Freezing one spin at a time: a lower bound for a C₁₂H₁₂ dianion with one square in the Hubbard model

The neutral parent is C₁₂H₁₂, with the SMILES C=CC=CC(=C)C=C1C=CC1=C. Its 12 carbons, numbered in that order, have one π orbital each, and the 12 bonds are 1–2–3–4–5–6, 7–8–9–10–11–12, 5–7 and 8–11. The Hamiltonian is H = −Σ tᵢⱼhᵢⱼ + U Σ nᵢ↑nᵢ↓, where hᵢⱼ = Σσ (c†ᵢσ cⱼσ + h.c.) hops along a bond. The hopping tᵢⱼ is 0.9 on 2–3, 4–5, 5–7, 8–9, 8–11 and 10–11, and 1.1 on the other bonds, with U = 1.

We bound E₀, the lowest energy of this finite lattice model with 14 π electrons, from below using only 12×12 matrices.

Bounds are rounded outwards (lower ones down, upper ones up), unless marked “about”. Gaps and percentages come from the printed numbers.

The Hückel levels are ±2.256, ±1.876, ±1.441, ±0.833, ±0.704 and ±0.495, so 14 free electrons close a shell below a gap of 0.209. Minimizing the one-body part and the interaction separately gives about −12.22. From above, the best determinant found, which breaks spin symmetry with |n↑ − n↓| up to 0.13, gives −10.076 and a Lanczos vector of spin 0 over 627,264 determinants gives E₀ ≤ −10.285, a correlation energy of 0.209.

Every multiplet has a state with seven electrons of each spin. Write H = H↑ + H↓, where H↑ has the up spins' one-body terms and half of the interaction. The down electrons don't move in H↑ (a Falicov–Kimball model), so its minimum is found by freezing them on seven atoms, raising those by 0.5, and filling the lowest seven levels. H↓ has the same minimum. There are 792 patterns, and all were bounded in interval arithmetic in 0.05 s. These are the lowest eight and the highest two. A bond is cut if just one of its ends holds a frozen electron.

frozen on | equivalent patterns | bonds cut | moving electrons there | energy ≥
{2, 4, 5, 7, 9, 11, 12} | 1 | 9 | 3.38 | −5.3293
{2, 3, 4, 5, 9, 11, 12} | 1 | 7 | 3.38 | −5.3214
{2, 5, 7, 8, 9, 11, 12} | 1 | 6 | 3.39 | −5.3200
{2, 5, 7, 9, 10, 11, 12} | 1 | 7 | 3.42 | −5.3152
{1, 2, 4, 5, 9, 11, 12} | 1 | 8 | 3.42 | −5.3151
{1, 2, 3, 4, 5, 9, 11} | 1 | 7 | 3.35 | −5.3149
{2, 5, 7, 8, 9, 10, 11} | 1 | 5 | 3.35 | −5.3148
{2, 5, 8, 9, 10, 11, 12} | 1 | 6 | 3.37 | −5.3144
{1, 3, 6, 7, 8, 9, 10} | 1 | 7 | 3.98 | −5.0276
{1, 3, 4, 6, 8, 9, 10} | 1 | 7 | 3.93 | −5.0178

With {2, 4, 5, 7, 9, 11, 12} frozen, the filled levels are −1.977, −1.573, −1.169, −0.555, −0.393, −0.310 and 0.646, and the next is 1.022. Before rounding, the filled levels add up to the table's first energy, so E₀ ≥ 2×(−5.3293) = −10.6586. That closes 81% of the distance from −12.22 to the upper bound and leaves 179% of the correlation energy.

Nothing yet makes the frozen and the moving electrons share one density, as the two spins do at Sᶻ = 0 in any multiplet. Adding Σ wᵢ(nᵢ↑ − nᵢ↓) to H↑ and subtracting it from H↓ leaves H unchanged, and keeps the halves mirror images. A moving electron now pays wᵢ and a frozen one −wᵢ. The table gives densities per spin and atom for the pattern above, each rounded on its own, and tuned values of w, with w₁ = 0.

atom | frozen | moving | trial state | w
1 | 0 | 0.70 | 0.60 | 0
2 | 1 | 0.43 | 0.54 | −0.03
3 | 0 | 0.68 | 0.60 | 0
4 | 1 | 0.49 | 0.58 | −0.02
5 | 1 | 0.54 | 0.57 | −0.03
6 | 0 | 0.87 | 0.75 | 0.06
7 | 1 | 0.49 | 0.59 | −0.02
8 | 0 | 0.68 | 0.60 | −0.02
9 | 1 | 0.44 | 0.55 | −0.02
10 | 0 | 0.69 | 0.62 | 0.02
11 | 1 | 0.49 | 0.50 | −0.03
12 | 1 | 0.51 | 0.51 | −0.02

lowest patterns now | bonds cut | filled levels' sum ≥ | Σw over the pattern | energy ≥
{6, 7, 8, 9, 10, 11, 12} | 2 | −5.2577 | −0.03 | −5.2277
{1, 2, 3, 4, 6, 11, 12} | 4 | −5.2676 | −0.04 | −5.2276
{1, 3, 4, 5, 6, 11, 12} | 5 | −5.2673 | −0.04 | −5.2273
{1, 3, 4, 5, 9, 11, 12} | 8 | −5.3466 | −0.12 | −5.2266
{2, 6, 7, 8, 9, 10, 12} | 7 | −5.2554 | −0.03 | −5.2254
{1, 2, 3, 4, 5, 6, 12} | 2 | −5.2654 | −0.04 | −5.2254

So E₀ ≥ 2×(−5.2277) = −10.4554, and the gap shrinks by 54%, to 82% of the correlation energy. For other U and electron numbers N the same steps give:

U | N | a lowest pattern at w = 0 | bonds cut | E₀ ≥ | with tuned w | E₀ ≤ (determinant)
−4 | 14 | {2, 4, 6, 7, 8, 10, 12} | 11 | −35.388 | −35.213 | −33.103
0.5 | 14 | {2, 4, 5, 7, 9, 11, 12} | 9 | −12.392 | −12.259 | −12.144
2 | 14 | {1, 2, 3, 4, 5, 9, 11} | 7 | −7.461 | −7.219 | −6.069
4 | 14 | {2, 5, 7, 8, 9, 10, 11} | 5 | −1.910 | −1.543 | 0.839
8 | 14 | {2, 5, 7, 8, 9, 10, 11} | 5 | 7.538 | 8.095 | 10.992
16 | 14 | {3, 4, 5, 8, 9, 10, 11} | 5 | 24.382 | 24.915 | 27.675
1 | 12 | {2, 4, 6, 7, 9, 11} | 12 | −12.593 | −12.593 | −12.210
1 | 16 | {1, 2, 3, 4, 5, 7, 8, 11} | 4 | −8.069 | −7.789 | −7.451